Stretching zero-point energy of 1-methylcyclobutene

Consider the 8 bonds to hydrogen of 1-methylcyclobutene (SMILES CC1=CCC1), leaving out all other motion: 1 is C–H (1.101 Å, a = 1.94 Å⁻¹); 2 and 3 are C–H (1.105 Å, a = 1.95 Å⁻¹); 4 is C–H (1.094 Å, a = 1.93 Å⁻¹); 5 and 6 are C–H (1.104 Å, a = 1.96 Å⁻¹); 7 and 8 are C–H (1.104 Å, a = 1.96 Å⁻¹). With Δrᵢ a bond's extension and aᵢ its Morse parameter, let xᵢ = aᵢΔrᵢ ∈ ℝ, pᵢ = −i∂/∂xᵢ and yᵢ = 1 − exp(−xᵢ). Wilson's kinetic matrix and B3LYP/def2-SVP force constants, rounded and without couplings under 0.4%, give symmetric matrices g and f. In cm⁻¹, H = p·gp + y·fy, with

p·gp = 68.2p₁² + 68.9(p₂² + p₃²) + 67.5p₄² + 69.7(p₅² + p₆² + p₇² + p₈²) − 3.3(p₁p₂ + p₁p₃) − 3p₂p₃ − 3.4(p₅p₆ + p₇p₈),
y·fy = 35500y₁² + 34200(y₂² + y₃²) + 37500y₄² + 33800(y₅² + y₆²) + 33700(y₇² + y₈²) + 310(y₁y₂ + y₁y₃) + 540y₂y₃ + 630y₅y₆ + 590y₇y₈.

Bound its lowest eigenvalue E. All claims are about this model, not about experiment.

Bounds, including any figure marked "at least", are rounded outwards (lower ones down, upper ones up); within lower bounds, ε and d·η/2 are rounded up, and the bonds' energies down. The percentages below come from the printed numbers.

Uncoupled, each bond would be a Morse oscillator with energy √(gᵢᵢfᵢᵢ) − gᵢᵢ/4, in all 1538.9384 + 2·1517.8255 + 1574.1153 + 2·1517.4561 + 2·1515.1839 = 12213.9847. Since |2gᵢⱼpᵢpⱼ| ≤ ε(gᵢᵢpᵢ² + gⱼⱼpⱼ²) for ε = |gᵢⱼ|/√(gᵢᵢgⱼⱼ), and likewise for f, paying for the cross terms leaves the shares (0.95, 0.953, 0.953, 1, 0.975, 0.975, 0.975, 0.975) of the gᵢᵢ and (0.99, 0.987, 0.987, 1, 0.99, 0.99, 0.991, 0.991) of the fᵢᵢ. So E ≥ 1492.79 + 2·1472.35 + 1574.11 + 2·1490.98 + 2·1489.51 = 11972.58, and with one quantum in bond 2 the next level is at least 14818.8.

Completing a square with any vector field F(x) gives p·gp ≥ div F − F·g⁻¹F. Take F = N(y − η) for a matrix N with diagonal d, so that div F = Σdᵢ(1 − yᵢ), and put η = f⁻¹d/2. What remains is a quadratic form, and

E ≥ tr N − d·η/2 whenever f − Nᵀg⁻¹N ⪰ 0.

For N = diag(1524.9, 1508.5, 1508.5, 1590.9, 1523, 1523, 1520.4, 1520.4) that matrix has the pivots 1360, 806, 12.4, 4.25, 501, 8.52, 515, 1.29, and E ≥ 12219.6 − 133.97. The choice N = √(gf) makes the matrix vanish. Its trace is half the sum of the harmonic frequencies 3025.8, 3040.8, 3046.2, 3088.8, 3091.1, 3092.5, 3133.3, 3182.0, which before their rounding is at least 12350.227. It has d = (1555.67, 1534.72, 1534.72, 1590.99, 1534.66, 1534.66, 1532.40, 1532.40) and η = (0.0217, 0.0222, 0.0222, 0.0212, 0.0225, 0.0225, 0.0225, 0.0225), whose unrounded values give d·η/2 ≤ 136.840.

From above, take the product of exp(−bᵢ(1 − mᵢ)xᵢ + bᵢyᵢ), with b = (22.82, 22.28, 22.28, 23.57, 22.02, 22.02, 21.99, 21.99) and means ⟨y⟩ = m = (0.0217, 0.0222, 0.0222, 0.0212, 0.0225, 0.0225, 0.0225, 0.0225). Its energy is 6039.39 (kinetic) + 6038.98 (variances) + 136.81 (m·fm). Ritz's method multiplies it by polynomials in y. Each distance below is to the best opposite bound, 12213.401615 or 12213.401617, relative to the anharmonic correction 136.840.

method | bound | distance | time
N diagonal | ≥ 12085.63 | 93% | 30 ms
N on bonds that meet (18 entries) | ≥ 12213.387 | 0.011% | 30 ms
N full (64 entries) | ≥ 12213.387 | 0.011% | 20 ms
degree 0 (1 function) | ≤ 12215.2 | 1.3% | 40 ms
degree 2 (45 functions) | ≤ 12213.430 | 0.021% | 50 ms
degree 4 (495 functions) | ≤ 12213.401661 | 3.4×10⁻⁵% | 90 ms
degree 6 (3003 functions) | ≤ 12213.401617 | 1.5×10⁻⁶% | 200 ms

Temple's inequality, with the variance 0.002871 at degree 6 and the next level's bound 14818.8, gives E ≥ 12213.401615. That beats the full N. So 12213.401615 ≤ E ≤ 12213.401617 for 1-methylcyclobutene, and the uncoupled value is too high by at least 0.58.

Forcing some entries of N to zero, and maximizing its trace again, shows what the 5 kinds of pair with the largest |NᵢⱼNⱼᵢ| are worth; the loss is the fall in the lower bound. Couplings are relative to the geometric mean of the diagonal, and the correlation of the y's is the Ritz state's.

pairs | bonds | in g | in f | correlation | loss
(1,2) (1,3) | C–H, C–H | −0.024 | 0.004 | −0.014 | 42
(7,8) | C–H, C–H | −0.024 | 0.009 | −0.016 | 23
(5,6) | C–H, C–H | −0.024 | 0.009 | −0.017 | 23
(2,3) | C–H, C–H | −0.022 | 0.008 | −0.015 | 21
(1,4) | C–H, C–H | 0 | 0 | 0.000 | <0.3

For other masses, recalculate the full N, and the Ritz value at degree 6 with b and m adapted to the new g. A deuteron on bond 1 makes g₁₁ = 36.75 and 11807.101 ≤ E ≤ 11807.117. A deuteron on bond 2 makes g₂₂ = 37.12 and 11812.630 ≤ E ≤ 11812.646. A deuteron on bond 4 makes g₄₄ = 36.37 and 11798.030 ≤ E ≤ 11798.045. A deuteron on bond 5 makes g₅₅ = 37.6 and 11813.628 ≤ E ≤ 11813.644. A deuteron on bond 7 makes g₇₇ = 37.6 and 11814.238 ≤ E ≤ 11814.253. In this model deuterium therefore prefers bond 4 (C–H), by at least 9.0 cm⁻¹.

Gaps and ratios use the printed bounds unless stated. Intermediate decimals and uncertified values are each rounded from full precision. The final lower bound is from Temple's inequality.